Certified correlations of a spin-½ Heisenberg strip with three sites, two triangles and one square per cell

Each cell n ∈ ℤ has spins aₙ, bₙ and cₙ of length ½ (ħ = 1), and

H = Σₙ [aₙ·bₙ + aₙ·cₙ + bₙ·aₙ₊₁ + cₙ·aₙ₊₁ + bₙ·bₙ₊₁ + cₙ·cₙ₊₁].

Bound the mean of O = bₙ·cₙ, averaged over n, in every ground state, and then other correlations.

Bounds are rounded outwards (lower ones down, upper ones up). Widths come from the printed bounds.

The spectrum of O runs from −0.75 to 0.25. A matrix-product state of bond dimension χ = 48 has energy at most U = −1.3323 per cell. A ground state of H is a trial state for H + tΣₙO, so if that operator's energy is at least L(t), then t⟨O⟩ ≥ L(t) − U.

For t = 2, that operator is the sum of the translates of

K = a₂·b₂ + a₂·c₂ + b₁·a₂ + c₁·a₂ + b₁·b₂ + c₁·c₂ + b₁·c₁ + b₂·c₂.

The sectors of K begin at −2 for total spin ½, −0.5 for 3/2 and 2 for 5/2. So ⟨O⟩ ≥ (−2 + 1.3323)/2 ≥ −0.334.

Averaged over translations, any state's density matrix on the consecutive sites b₁, c₁, a₂, b₂, c₂, a₃, b₃, c₃, a₄, b₄, c₄ (written b₁…c₄) has equal marginals on its first and last eight spins. Minimizing the energy over all such matrices, at round values of t picked with hindsight from the optimization below, gives:

t | L(t) | ⟨O⟩
−0.5 | −1.448 | ≤ 0.232
−0.2 | −1.3778 | ≤ 0.228
−0.1 | −1.3700 | ≤ 0.377
0.2 | −1.3703 | ≥ −0.190
0.5 | −1.407 | ≥ −0.150
1 | −1.515 | ≥ −0.183

With t optimized for each side, and shown rounded, the interval closes as follows. Each row rests on separate certificates, which are not printed. At infinite t, H drops out, which leaves a bound on O alone, such as an end of its spectrum. Widths are fractions of the operator's spectral range.

best cluster tried of each length, by L(0) | L(0) | best t (lower, upper) | ⟨O⟩ | width | time
b₁…c₂ | −1.50001 | 2.0, −∞ | −0.334 to 0.25 | 58% | 0.04 s
a₁…c₂ | −1.50001 | 2.0, −∞ | −0.334 to 0.25 | 58% | 0.05 s
a₁…a₃ | −1.50001 | 1.63, −∞ | −0.319 to 0.25 | 57% | 0.06 s
b₁…c₃ | −1.412 | 0.76, −∞ | −0.246 to 0.25 | 50% | 0.09 s
a₁…c₃ | −1.396 | 0.548, −3.3 | −0.188 to 0.25 | 44% | 0.2 s
b₁…b₄ | −1.381 | 0.417, −0.48 | −0.153 to 0.235 | 39% | 0.4 s
b₁…c₄ | −1.367 | 0.356, −0.211 | −0.132 to 0.224 | 36% | 2 s

Without any U, b₁…c₄ allows −0.75 to 0.25; with U = −0.74999 (χ = 1), −0.530 to 0.25; with U = −1.146 (χ = 2), −0.330 to 0.25; with U = −1.287 (χ = 4), −0.227 to 0.25; with U = −1.317 (χ = 8), −0.175 to 0.248.

The same method bounds other means. The last two columns, from the density matrix that gives L(0) and from the trial state, are uncertified.

operator | spectral range | proved on b₁…c₄ | width | at L(0) | trial state
aₙ·bₙ | 1 | −0.660 to 0.067 | 73% | −0.226 | −0.331
aₙ·cₙ | 1 | −0.660 to 0.067 | 73% | −0.226 | −0.137
bₙ·bₙ₊₁ | 1 | −0.441 to 0.029 | 47% | −0.232 | −0.198
bₙ·cₙ | 1 | −0.132 to 0.224 | 36% | 0.013 | 0.021
cₙ·bₙ₊₁ | 1 | −0.181 to 0.228 | 41% | 0.057 | 0.101
aₙ·aₙ₊₁ | 1 | −0.170 to 0.213 | 38% | −0.011 | 0.008
aₙ·bₙ₊₁ | 1 | −0.180 to 0.187 | 37% | 0.080 | 0.065
bₙ·cₙ₊₁ | 1 | −0.181 to 0.228 | 41% | 0.057 | 0.028
aₙ·cₙ₊₁ | 1 | −0.180 to 0.187 | 37% | 0.080 | 0.042

The signs of ⟨aₙ·bₙ⟩, ⟨aₙ·cₙ⟩, ⟨bₙ·bₙ₊₁⟩, ⟨bₙ·cₙ⟩, ⟨cₙ·bₙ₊₁⟩, ⟨aₙ·aₙ₊₁⟩, ⟨aₙ·bₙ₊₁⟩, ⟨bₙ·cₙ₊₁⟩ and ⟨aₙ·cₙ₊₁⟩ stay open.